A spin-8 Bose gas with collision energies 4, 8, 7, 0, 5, 6, 2, 9, 7: bounds for all particle numbers

N bosons of spin f = 8 share one spatial mode, so each has 17 states. With n_F the number of pairs of total spin F = 0, 2, 4, 6, 8, 10, 12, 14, 16,
H = 4 n₀ + 8 n₂ + 7 n₄ + 5 n₈ + 6 n₁₀ + 2 n₁₂ + 9 n₁₄ + 7 n₁₆.
Bound the ground-state energy E_N for every N, and the energy per pair e = lim 2E_N/N².

Bounds are rounded outwards (lower ones down, upper ones up), and the certificate's constant and x_F terms down. Gaps and percentages come from the printed numbers, and pair fractions are rounded to sum to 1.

The energy per pair is linear in the fractions x_F of pairs with each F, and any condensate bounds it from above. In one Zeeman state the x_F are squared Clebsch–Gordan coefficients, and the energies are about 7 for |8⟩, 7.968 for |7⟩, 5.758 for |6⟩, 6.206 for |5⟩, 6.027 for |4⟩, 5.022 for |3⟩, 5.705 for |2⟩, 5.973 for |1⟩ and 5.799 for |0⟩. The lowest has x = (0, 0, 0, 1386/7429, 264/2185, 858/7429, 14300/114057, 1001/6417, 30576/103385). Among all superpositions of two Zeeman states, the following have the two lowest interior minima. The state √p |7⟩ + √(1 − p) |−3⟩ has at most (247/31) p² + 5.0221 (1 − p)² + 6.0603 p(1 − p), which is at most 4.450 at p = 0.287. The state √p |8⟩ + √(1 − p) |−6⟩ has at most 7 p² + 5.7585 (1 − p)² + 6.9296 p(1 − p), which is at most 4.856 at p = 0.394. Varying all 17 amplitudes gives e ≤ 4.450, with x ≈ (0, 0, 0.019, 0.224, 0.074, 0.163, 0.189, 0.138, 0.193).

For k = 1, …, 16, the rank-k multipole's square, N + 2 Σ R_k(F) n_F with the 6j symbol R_k(F) = 17{8 8 F; 8 8 k}, isn't negative. So G_k = Σ R_k(F) x_F ≥ −1/(N − 1), which tends to 0. Minimizing over the x_F under such conditions bounds e from below. Start from e ≥ 0 at x₆ = 1, and each time impose the violated one that gains most. Only the closest runners-up are named, and bounds come from the unrounded minima.
1. G₇ = (−511290 x₀ − 27807 x₂ + 214705 x₄ − 106035 x₆ − 79875 x₈ + 162565 x₁₀ − 159159 x₁₂ + 200265 x₁₄ + 16900 x₁₆)/511290 is −0.207 there. Imposing G₇ ≥ 0 gives e ≥ 2.314, at x₄ ≈ 0.331 and x₆ ≈ 0.669. In its place, G₁ (which was −0.71) would give 1.789, G₁₃ (which was −0.20) would give 1.754 and G₄ (which was −0.42) would give 1.099.
2. G₁ = (−72 x₀ − 69 x₂ − 62 x₄ − 51 x₆ − 36 x₈ − 17 x₁₀ + 6 x₁₂ + 33 x₁₄ + 64 x₁₆)/72 is −0.759 there. Imposing G₁ ≥ 0 gives e ≥ 3.976, at x₆ ≈ 0.400, x₁₀ ≈ 0.222 and x₁₆ ≈ 0.378. In its place, G₉ (which was −0.14) would give 3.086, G₄ (which was −0.29) would give 2.981 and G₆ (which was −0.21) would give 2.858.
3. G₉ = (−17480 x₀ + 5175 x₂ + 690 x₄ − 3915 x₆ + 5084 x₈ − 5309 x₁₀ + 5110 x₁₂ + 2761 x₁₄ + 64 x₁₆)/17480 is −0.156 there. Imposing G₉ ≥ 0 gives e ≥ 4.109, at x₆ ≈ 0.403, x₁₂ ≈ 0.139, x₁₄ ≈ 0.311 and x₁₆ ≈ 0.147. In its place, G₁₀ (which was −0.064) would give 4.057.
4. G₁₃ ≈ −x₀ + 0.3969 x₂ − 0.095 x₄ − 0.202 x₆ + 0.354 x₈ + 0.202 x₁₀ + 0.0282 x₁₂ + 0.001 x₁₄ + 5×10⁻⁶ x₁₆ is −0.077 there. Imposing G₁₃ ≥ 0 gives e ≥ 4.144, at x₆ ≈ 0.232, x₁₀ ≈ 0.192, x₁₂ ≈ 0.279, x₁₄ ≈ 0.179 and x₁₆ ≈ 0.118. In its place, G₄ (which was −0.17) would give 4.140.
5. G₂ = (2280 x₀ + 1999 x₂ + 1390 x₄ + 565 x₆ − 300 x₈ − 965 x₁₀ − 1126 x₁₂ − 415 x₁₄ + 1600 x₁₆)/2280 is −0.11 there. Imposing G₂ ≥ 0 gives e ≥ 4.266, at x₄ ≈ 0.070, x₆ ≈ 0.189, x₁₀ ≈ 0.183, x₁₂ ≈ 0.278, x₁₄ ≈ 0.081 and x₁₆ ≈ 0.199. In its place, G₆ (which was −0.030) would give 4.260.
6. G₆ = (136344 x₀ + 33787 x₂ − 57638 x₄ − 14231 x₆ + 48156 x₈ − 12701 x₁₀ − 29146 x₁₂ + 47489 x₁₄ + 10816 x₁₆)/136344 is −0.082 there. Imposing G₆ ≥ 0 gives e ≥ 4.327, at x₄ ≈ 0.0149, x₆ ≈ 0.2514, x₈ ≈ 0.0492, x₁₀ ≈ 0.1434, x₁₂ ≈ 0.1998, x₁₄ ≈ 0.1641 and x₁₆ ≈ 0.1772.
7. G₄ = (8892 x₀ + 5421 x₂ − 217 x₄ − 3759 x₆ − 2466 x₈ + 1885 x₁₀ + 3081 x₁₂ − 2535 x₁₄ + 2704 x₁₆)/8892 is −0.0136 there. Imposing G₄ ≥ 0 gives e ≥ 4.345, at x₂ ≈ 0.015, x₄ ≈ 0.006, x₆ ≈ 0.253, x₈ ≈ 0.029, x₁₀ ≈ 0.147, x₁₂ ≈ 0.207, x₁₄ ≈ 0.172 and x₁₆ ≈ 0.171.
All 16 now hold. As Σ x_F = 1,
4 x₀ + 8 x₂ + 7 x₄ + 5 x₈ + 6 x₁₀ + 2 x₁₂ + 9 x₁₄ + 7 x₁₆ ≥ 4.345 + 8.908 G₇ + 0.8592 G₁ + 3.538 G₉ + 3.231 G₁₃ + 1.425 G₂ + 2.403 G₆ + 1.292 G₄ + 11.0712 x₀,
so for every N, 4.345 N(N − 1) − 21.6562 N ≤ 2E_N ≤ 4.450 N(N − 1). This certificate is rounded.

Unrounded, the best condensate has, for k ≤ 8, G₁ ≈ 0.00022, G₂ ≈ 0.0054, G₃ ≈ 0.13, G₄ ≈ 0.0039, G₅ ≈ 0.11, G₆ ≈ 0.0023, G₇ ≈ 0.0031, G₈ ≈ 0.11. With its energy rounded up to 4.450, the excess of 0.105 over 4.345 comes from the certificate's terms (multiplier times value in the unrounded state), led by 3.231·0.0174 for G₁₃ (54%), 8.908·0.00313 for G₇ (27%), 1.425·0.00538 for G₂ (7%), 2.403·0.00229 for G₆ (5%) and 1.292·0.00388 for G₄ (5%).

Any q of the bosons have at least the q-particle ground energy, so that energy per pair also bounds e. It can be taken for the plain H, or after subtracting the best multiples of the G_k.
q | levels | e ≥, plain | e ≥, with G_k | gap | time
2 | 9 | 0.000 | 4.345 | 9.0% | 2 ms
3 | 41 | 1.336 | 4.345 | 9.0% | 0.2 s
4 | 177 | 2.494 | 4.345 | 9.0% | 0.8 s
Gaps are shares of 860/153 − 4.450, the gain over the mean pair energy. So 4.345 ≤ e ≤ 4.450. With the energy capped at that upper bound, the linear program proves that the optimal condensate has x₀ ≤ 0.008 and a spin per boson, √(72 G₁), of at most 2.33.

At finite N, the bounds on E_N are:
N | ≥ (same certificate) | ≥ (linear program at this N) | ≤ (diagonalization) | ≤ (condensate)
4 | −17.3 | 5.6 | 15.0 | 26.7
5 | −10.7 | 12.7 | 29.9 | 44.5
6 | 0.2 | 26.5 | 46.3 | 66.8
8 | 35.0 | 65.5 | 100.8 | 124.6